Which operators carry a lower bound: 3 electrons in 4 orbitals of H₂B···H···CH₂CH=CH₂ with H1 2.46 Å from B and 1.10 Å from C5

The reacting complex H₂B···H···CH₂CH=CH₂, with H1 2.46 Å from B and 1.10 Å from C5, in a straight line. We keep 3 electrons in 4 atom-centred combinations of ROHF/6-31G orbitals of the doublet, and freeze the other 28. They are 1 = s(H1), 2 = sp(C5→H1), 3 = sp(B), 4 = p(B).

Let a_p and b_p remove an up and a down electron from orbital p, and E_pq = a_p†a_q + b_p†b_q. Then H = Σ h_pq E_pq + ½ Σ (pq|rs) (E_pq E_rs − δ_qr E_ps) is defined by these rounded integrals, with h_pq = h_qp and (pq|rs) = (qp|rs) = (rs|pq). Any others are set to zero. That can drop small repulsion integrals. With that and the rounding, this H is only a model of the active space. Energies are in millihartree.
h11 = −1115, h22 = −1115, h33 = −808, h44 = −655, h12 = −435, h13 = −86, h23 = 35
(11|11) = 838, (11|22) = 489, (11|33) = 278, (11|44) = 214, (22|22) = 775, (22|33) = 186, (22|44) = 155, (33|33) = 521, (33|44) = 434, (44|44) = 481
(12|12) = 13, (13|13) = 4, (34|34) = 41
(11|12) = 22, (11|13) = −13, (11|23) = −5, (22|12) = −2, (22|13) = −10, (33|13) = −5, (33|23) = 7, (44|13) = −9, (44|23) = 6
(12|13) = −2, (14|34) = −2

E₀ is the lowest energy of this finite-basis H for 3 electrons with total spin 1/2. ⟨H⟩ is linear in the moments γ_pq = ⟨E_pq⟩ and Γ(pq|rs) = ⟨E_pq E_rs⟩ − δ_qr γ_ps, the spin-free one- and two-electron reduced density matrices (RDMs). As H is real, we can take the state to be real, with γ_pq = γ_qp and Γ(pq|rs) = Γ(rs|pq) = Γ(qp|sr). Minimizing ⟨H⟩ over all values of the moments that meet a chosen set of necessary conditions is a semidefinite program, and gives a lower bound (the variational 2-RDM method, or bootstrap).

Our operators are the excitations E_pq, the triplet excitations M_pq = √6 b_p†a_q, the singlet pairs S_pq = b_q a_p + b_p a_q, the triplet pairs T_pq = √6 a_q a_p, the hole pairs S† and T†, and c_p = √2 a_p and c†. The square roots only clear fractions. Averaging a state over all directions of its spin leaves γ and Γ unchanged, so we always do so, for trial states too. Then γ and Γ determine the averages of our operators' products. Normal ordering gives
⟨E_pq†E_rs⟩ = δ_pr γ_qs + Γ(qp|rs)
⟨M_pq†M_rs⟩ = 3δ_pr γ_qs − Γ(qp|rs) − 2Γ(qs|rp)
⟨S_pq†S_rs⟩ = Γ(pr|qs) + Γ(ps|qr)
For holes, add 2δ_pq w_rs + 2δ_rs w_pq − δ_ps w_rq − δ_rq w_ps to each Γ(pq|rs), where w = δ − γ.

The N-representability conditions that we impose are:
- Sum rules, two for the number of electrons and one for the total spin: R = Σ γ_pp − 3, R_pq = Σ_r Γ(pq|rr) − 2γ_pq and V = Σ Γ(pq|qp) are zero.
- Box bounds: 0 ≤ γ_pp ≤ 2, 0 ≤ Γ(pp|qq) ≤ 4, and any other γ is within ±1 and Γ within ±2.
- ⟨A†A⟩ ≥ 0 for each single operator A above.
- The square O†O has ⟨O†O⟩ ≥ 0 for every real combination O of the operators in a chosen basis, so that their moment matrix ⟨A†B⟩ is positive semidefinite. It has a block for each type of operator, and the constant 1 counts as type E. Complete blocks give the P (S, T), Q (S†, T†) and G (E, M) conditions.

This H is small enough to diagonalize, so we do that first. To make a trial state, we take the main kets of the exact lowest state, and optimize and round their amplitudes. This trial state, which we don't normalize, gives an upper bound. In its kets, pq creates the singlet pair a_p†b_q† + a_q†b_p†, pp creates a_p†b_p†, and a lone p creates a_p†.
ψ = 200|12 3⟩ + 195|22 3⟩ + 145|11 3⟩ + 34|22 1⟩ − 33|11 2⟩ − 21|33 2⟩ − 15|33 1⟩ − 6|13 2⟩
Its energy is U ≈ −2804.588, and its correlation energy, counted from the determinant of its most occupied natural orbitals, is 14.5. The orbitals hold 0.89, 1.12, 0.99 and 0.00 electrons. By the gap we mean U minus the lower bound, and by a gain or loss a rise or fall of the lower bound. We also use E₀ to judge our progress and decide when to stop.

We start with all 73 operators in the basis. The bound is then −2804.633, and the gap is 0.045. Adding the T1 and T2 conditions as well, ⟨O†O + OO†⟩ ≥ 0 for every cubic O, would leave 0.005. The question is which of our operators the bound needs, if we let the gap grow to a limit of about 1.3. Choices are made before rounding, and ties or very near ties are broken arbitrarily. Gains, losses and computed bounds follow from the rounded gaps, so a very small gain or loss shows as zero. Moments, matrix entries, weights and other diagnostics are each rounded from unrounded values, so they can disagree in the last digits, or show as zero when small. Numbers are computed in floating point unless they are called proved. Proved bounds are rounded outwards, and the windows between them come from the printed numbers, as do percentages. By the minimizer we mean the optimal moments, taken near their analytic centre if they aren't unique.

Leaving aside the smallest blocks:
block | operators | gap without it | gap with no other block
E | 17 | 0.115 | 38.4
M | 16 | 0.886 | 62.1
S | 10 | 6.59 | 585
S† | 10 | 0.246 | 603
T | 6 | 0.051 | 904
T† | 6 | 0.045 | 888

The dual solution is a certificate: it writes ⟨H⟩ as the bound plus nonnegative terms, such as weighted squares. A term's slack is its value in ψ, so the slacks add up to the gap and show where the bound, or ψ, falls short. In a tight certificate, an operator's square can therefore have a large weight only if the operator nearly annihilates ψ. A certificate's split into squares isn't unique, so squares that we quote in different places can come from different splits.

These are some of the certificate's main squares:
weight | operator | slack
176 | E11 + 0.99 E22 − 0.21 E33 − 1.78 + … | 0.004
137 | S22 − 0.58 S12 − 0.55 S11 + 0.2 S23 + … | 0.002
109 | M21 − 0.96 M22 − 0.66 M12 + 0.38 M11 + … | 0.026
81 | S22† + 0.38 S12† − 0.36 S11† − 0.1 S13† + … | 0.001
40 | T12 + 0.13 T23 + 0.05 T13 | 0.006
39 | S33 − 0.19 S13 + … | 0.0001
6.1 | S33† + 0.61 S11† + 0.55 S12† + 0.36 S13† + … | 0.0001
3.4 | M22 + 0.87 M12 + 0.18 M11 + 0.08 M32 + … | 0.001
The sum E11 + E22 counts the electrons in s(H1) and sp(C5→H1) together, and that number fluctuates much less than its parts: its variance is 0.020 in ψ, against 0.41 for E11 alone.
The operator S22 − 1.1 S12 takes an electron from the antibonding combination of sp(C5→H1) and s(H1), φ2 − 1.1φ1 (where φ_p is orbital p), which holds only 0.03 electrons. So its square averages to only 0.039 in ψ, against 1.1 for S22 alone.
The operator M21 + 0.9 M11 puts an electron into the bonding combination of sp(C5→H1) and s(H1), φ2 + 0.9φ1, which already holds 1.98 electrons. So its square averages to only 0.069 in ψ, against 0.90 for M21 alone.

We first remove the whole of blocks T, T†, c and c†, which leaves a gap of 0.051. We then try removing each operator in turn, and drop E34, E41, E42, E43, E44, M14, M24, M34, M41, M42, M43, M44, S14†, S23†, S24†, S34† and S44†, which add little. That leaves a gap of 0.052. From here we remove one operator at a time. Removing an operator is like adding an infinite ε to its diagonal entry in the moment matrix. As ε grows, the bound falls at the rate Z, the operator's diagonal entry in the certificate's Gram matrix. But Z shrinks as other operators take over, at first over the range r = −Z/(dZ/dε). So Zr is a rough guide to the loss. It is usually too low, and far too low if the others can't take over fully. One extra solve gives Z and r for every operator, from the interior-point solver's Hessian on the central path at a barrier weight of gap/200. The first time, we try every removal by solving again. After that we try the four with the least Zr, five at random, and those that lost least when last tried. We take the one that loses least, and the tables show it with a random sample of the others that we tried.

Next we remove E32, which leaves a gap of 0.054.

With 35 operators left, the gap is 0.054. We try 9 removals, and show 6.
operator | Z | r | Zr | loss
E12 | 1.1 | 0.0020 | 0.002 | 0.003
E24 | 2.0 | 0.00063 | 0.001 | 0.010
E33 | 12 | 0.00031 | 0.004 | 0.005
M23 | 2.2 | 0.15 | 0.33 | 0.228
S23 | 6.3 | 0.028 | 0.18 | 0.094
S34 | 55 | 0.000010 | 0.001 | 8.00
We remove E12, which moves an electron from sp(C5→H1) to s(H1). That makes the constant matter more: its loss rises from 0.247 to 0.384.

Next we remove these, with the gap after each: E21 → 0.058; E33 → 0.060.

With 32 operators left, the gap is 0.060. We try 11 removals, and show 8.
operator | Z | r | Zr | loss
1 | 1245 | 0.00067 | 0.83 | 1.320
E14 | 4.4 | 0.00034 | 0.001 | 0.032
E24 | 1.0 | 0.00095 | 0.001 | 0.032
M33 | 0.0088 | 1.1 | 0.010 | 0.023
S14 | 0.90 | 0.00085 | 0.001 | 8.03
S24 | 8.7 | 0.00011 | 0.001 | 0.032
S44 | 51 | 0.0018 | 0.092 | 90.0
S12† | 12 | 0.0010 | 0.012 | 0.249
We remove M33, which flips the spin in sp(B). That makes S12† matter more: its loss rises from 0.249 to 0.367.
The new minimizer has Γ(23|32) = −0.596 (−0.577 in ψ; coefficient 0 in ⟨H⟩) and Γ(12|13) = 0.0672 (0.0656 in ψ; coefficient −4 in ⟨H⟩, counting every term with this moment). For A = M12, B = M22, C = M31 and D = M33,
⟨A†A⟩ = 3γ22 − 2Γ(11|22) − Γ(12|21) = 1.6153
⟨A†B⟩ = −3Γ(12|22) = −1.66805, ⟨B†B⟩ = 3γ22 − 3Γ(22|22) = 1.7455
⟨A†C⟩ = −3Γ(12|13) = −0.2016, ⟨B†C⟩ = −2Γ(12|23) − Γ(13|22) = 0.0505, ⟨C†C⟩ = 3γ11 − 2Γ(11|33) − Γ(13|31) = 1.319
⟨A†D⟩ = −Γ(12|33) − 2Γ(13|32) = 0.002, ⟨B†D⟩ = −Γ(22|33) − 2Γ(23|32) = 0.087, ⟨C†D⟩ = 3γ13 − 3Γ(13|33) = 0.29, ⟨D†D⟩ = 3γ33 − 3Γ(33|33) = 2.94
So O = A + 0.95B + 0.13C − 0.04D has ⟨O†O⟩ = −0.0014, against 0.0017 in ψ.

With 31 operators left, the gap is 0.083. We try 10 removals, and show 6.
operator | Z | r | Zr | loss
E13 | 4.7 | 0.14 | 0.66 | 0.603
E14 | 4.8 | 0.00061 | 0.003 | 0.043
M13 | 0.33 | 0.030 | 0.010 | 0.082
S14 | 1.0 | 0.0018 | 0.002 | 8.05
S34 | 34 | 0.000037 | 0.001 | 8.01
S44 | 48 | 0.0019 | 0.091 | 90.0
We remove E14, which moves an electron from p(B) to s(H1).
The new minimizer has Γ(14|42) = 0.013 (0.000 in ψ; coefficient 0 in ⟨H⟩), γ44 = 0.000, Γ(14|41) = 0.000 and Γ(24|42) = 0. For O = E14 − E24,
⟨O†O⟩ = [γ44 + Γ(14|41)] + [γ44 + Γ(24|42)] − 2Γ(14|42) = 0.000 + 0.000 − 0.026 = −0.026, against 0 in ψ.

Next we remove these, with the gap after each: E24 → 0.126; S24 → 0.126.

With 28 operators left, the gap is 0.126. We try 10 removals, and show 8.
operator | Z | r | Zr | loss
E22 | 303 | 0.0067 | 2.0 | 1.416
M11 | 23 | 0.0017 | 0.039 | 0.118
M13 | 0.85 | 0.024 | 0.020 | 0.072
M23 | 3.3 | 0.17 | 0.56 | 0.570
S11 | 49 | 0.0010 | 0.049 | 0.083
S14 | 1.6 | 0.00055 | 0.001 | 8.00
S11† | 7.9 | 0.0020 | 0.016 | 0.021
S22† | 76 | 0.0062 | 0.47 | 0.692
We remove S11†, which puts a singlet pair into s(H1). That makes the constant matter more: its loss rises from 1.416 to 11.87.
The new minimizer has Γ(13|33) = 0.040 (0.046 in ψ; coefficient −10 in ⟨H⟩) and Γ(13|13) = 0.0073 (0.0096 in ψ; coefficient 4 in ⟨H⟩). For A = S33†, B = S11†, C = S12† and D = S13†,
⟨A†A⟩ = 4 − 4γ33 + 2Γ(33|33) = 0.0706
⟨A†B⟩ = 2Γ(13|13) = 0.0146, ⟨B†B⟩ = 4 − 4γ11 + 2Γ(11|11) = 1.065
⟨A†C⟩ = 2Γ(13|23) = 0.0006, ⟨B†C⟩ = −2γ12 + 2Γ(11|12) = −1.1008, ⟨C†C⟩ = 2 − γ11 − γ22 + Γ(11|22) + Γ(12|21) = 1.146
⟨A†D⟩ = −2γ13 + 2Γ(13|33) = −0.204, ⟨B†D⟩ = −2γ13 + 2Γ(11|13) = −0.155, ⟨C†D⟩ = −γ23 + Γ(11|23) + Γ(12|31) = 0.091, ⟨D†D⟩ = 2 − γ11 − γ33 + Γ(11|33) + Γ(13|31) = 0.600
So O = A + 0.8B + 0.7C + 0.4D has ⟨O†O⟩ = −0.010, against 0.0017 in ψ.

With 27 operators left, the gap is 0.147. We try 17 removals, and show 8.
operator | Z | r | Zr | loss
E11 | 327 | 0.021 | 6.9 | 11.59
M11 | 32 | 0.0030 | 0.10 | 0.506
M13 | 1.8 | 0.069 | 0.12 | 0.409
M21 | 83 | 0.0026 | 0.22 | 0.416
S11 | 69 | 0.0018 | 0.12 | 1.166
S13 | 1.1 | 0.034 | 0.037 | 8.35
S22 | 127 | 0.013 | 1.7 | 0.316
S44 | 34 | 0.0015 | 0.051 | 90.0
We remove S22, which takes a singlet pair from sp(C5→H1). That makes M12 matter more: its loss rises from 16.21 to 228.0.
The new minimizer has Γ(22|22) = 0.532 (0.543 in ψ) and Γ(13|23) = −0.003 (0.002 in ψ; coefficient 0 in ⟨H⟩). For A = S12, B = S22, C = S33 and D = S13,
⟨A†A⟩ = Γ(11|22) + Γ(12|21) = 1.156
⟨A†B⟩ = 2Γ(12|22) = 1.112, ⟨B†B⟩ = 2Γ(22|22) = 1.065
⟨A†C⟩ = 2Γ(13|23) = −0.006, ⟨B†C⟩ = 2Γ(23|23) = −0.008, ⟨C†C⟩ = 2Γ(33|33) = 0.024
⟨A†D⟩ = Γ(11|23) + Γ(12|31) = 0.063, ⟨B†D⟩ = 2Γ(12|32) = −0.029, ⟨C†D⟩ = 2Γ(13|33) = 0.106, ⟨D†D⟩ = Γ(11|33) + Γ(13|31) = 0.49
So O = A − B + 0.9C − 0.4D has ⟨O†O⟩ = −0.051, against 0.0020 in ψ.

Every removal that we try now would take the gap past our limit, so we stop. A check of all the removals shows that the cheapest, of S33†, would raise it to 1.568. We end with these 26 operators, for which the bound is −2805.051 and the gap is 0.463:
Block E: 1, E11, E13, E22, E23, E31
Block M: M11, M12, M13, M21, M22, M23, M31, M32
Block S: all but S22 and S24
Block S†: S12†, S13†, S22†, S33†

Losses don't add. Two operators that can stand in for each other lose more together than the sum, and two that need each other lose less. We try a random 40 of the 229 pairs that share an orbital or a block. These are the three that lose most relative to the sum, the two that lose least, and two more at random:
A | B | without A | without B | without both
E11 | E22 | 38.8 | 37.3 | 38.8
E13 | M23 | 2.94 | 1.255 | 8.85
E22 | M32 | 37.3 | 6.77 | 79.4
E23 | M23 | 2.80 | 1.255 | 8.29
M12 | M32 | 228.0 | 6.77 | 321
M32 | S33† | 6.77 | 1.105 | 8.82
S11 | S12 | 50.3 | 47.9 | 50.4

For comparison, a greedy search upwards from an empty basis picks these, with the gap after each: c1, c2 and c3 → 629; S11† and S12† → 497; S33 and S44 → 415; S22† → 385; E21 and E22 → 318; M11, M21 and M31 → 232.5; S13† → 170.9; S33† → 141.6; E32 → 115.7; S13 → 99.7; S11 → 82.9; S12 → 64.6; S22 → 46.2; S23† → 32.5; S23 → 26.87; M13, M22 and M44 → 13.29; M12 → 2.074.

For a proof in whole numbers, we take the conditions that we chose, and leave out operators or split blocks wherever that loses little. We then search for whole numbers near their sum-of-squares certificate for 100⟨H⟩, by lattice reduction and simulated annealing, having found nothing good enough for 40⟨H⟩. Each Gram matrix Z below is given by its lower triangle. It is positive semidefinite, since in Gaussian elimination every pivot is positive, and so Σ Z_AB ⟨A†B⟩ ≥ 0.

1: 137739
E11: −69127 34693
E22: −68350 34303 33918
E13: 7058 −3546 −3512 508
E23: −4583 2295 2262 −50 387
E31: −7086 3556 3516 −359 241 365
Pivots: 137739, 0.27, 0.61, 23, 0.55, 0.16

M12: 14844
M11: −10438 9693
M21: −217 2382 3564
M22: 4013 −2098 −393 2026
M13: 1783 −1321 −456 719 314
M23: −71 65 −649 453 165 312
M32: 1362 −964 −217 501 211 80 151
M31: −922 947 513 −310 −173 −92 −115 129
Pivots: 14844, 2353, 1449, 0.12, 4.9, 0.12, 0.41, 0.05

S11: 15546
S12: −10984 7761
S44: 0 0 3763
S33: 20 −10 1025 702
S23: −2167 1531 0 50 314
S13: −866 611 −100 −158 100 95
Pivots: 15546, 0.27, 3763, 360, 3.8, 0.43

S34: 4338
S14: −200 238
Pivots: 4338, 229

S22†: 7491
S12†: 5330 3793
S33†: 120 68 800
S13†: −432 −313 258 113
Pivots: 7491, 0.60, 291, 0.05

Single squares, with |O|² = O†O: 238|S24|²
Sum rules: −33930 R + 5313 R11 − 1400 R13 − 3953 R22 + 1200 R23 + 23165 R33 + 15806 R44 − 119 V
Subtract the averages of all these from 100⟨H⟩. For example, these coefficients of 100⟨H⟩ split as follows:
γ12: −87000 = −65676 (M) − 21320 (S†) − 4 (remainder)
γ13: −17200 = −7148 (E) − 11820 (M) − 1032 (S†) + 2800 (sum rules)
Γ(11|12): 4400 = 48336 (M) − 43936 (S)
Γ(12|12): 1300 = 1302 (M) − 2 (remainder)
Γ(12|21): 1300 = −10016 (M) + 7761 (S) + 3793 (S†) − 238 (sum rules)
Γ(12|22): −400 = −21720 (M) + 21320 (S†)
Γ(13|22): −2000 = 8 (E) − 3670 (M) + 3062 (S) − 1400 (sum rules)
The remainder is −280505 − 4γ12 + 42γ44 + 43Γ(11|44) − 2Γ(12|12) + 3409Γ(22|44) + 91Γ(33|44) + 837Γ(44|44), which by the box bounds is at least −280513.
So E₀ ≥ −280513/100. The computed bound was −2805.051, so this shorter proof gives up 0.079.

With the trial state, we have proved −2805.130 ≤ E₀ ≤ −2804.588, a window of 0.542, or 3.7% of ψ's correlation energy. Our earlier diagonalization gave E₀ ≈ −2804.593, so the lower bound is off by 0.537 and the upper by 0.005.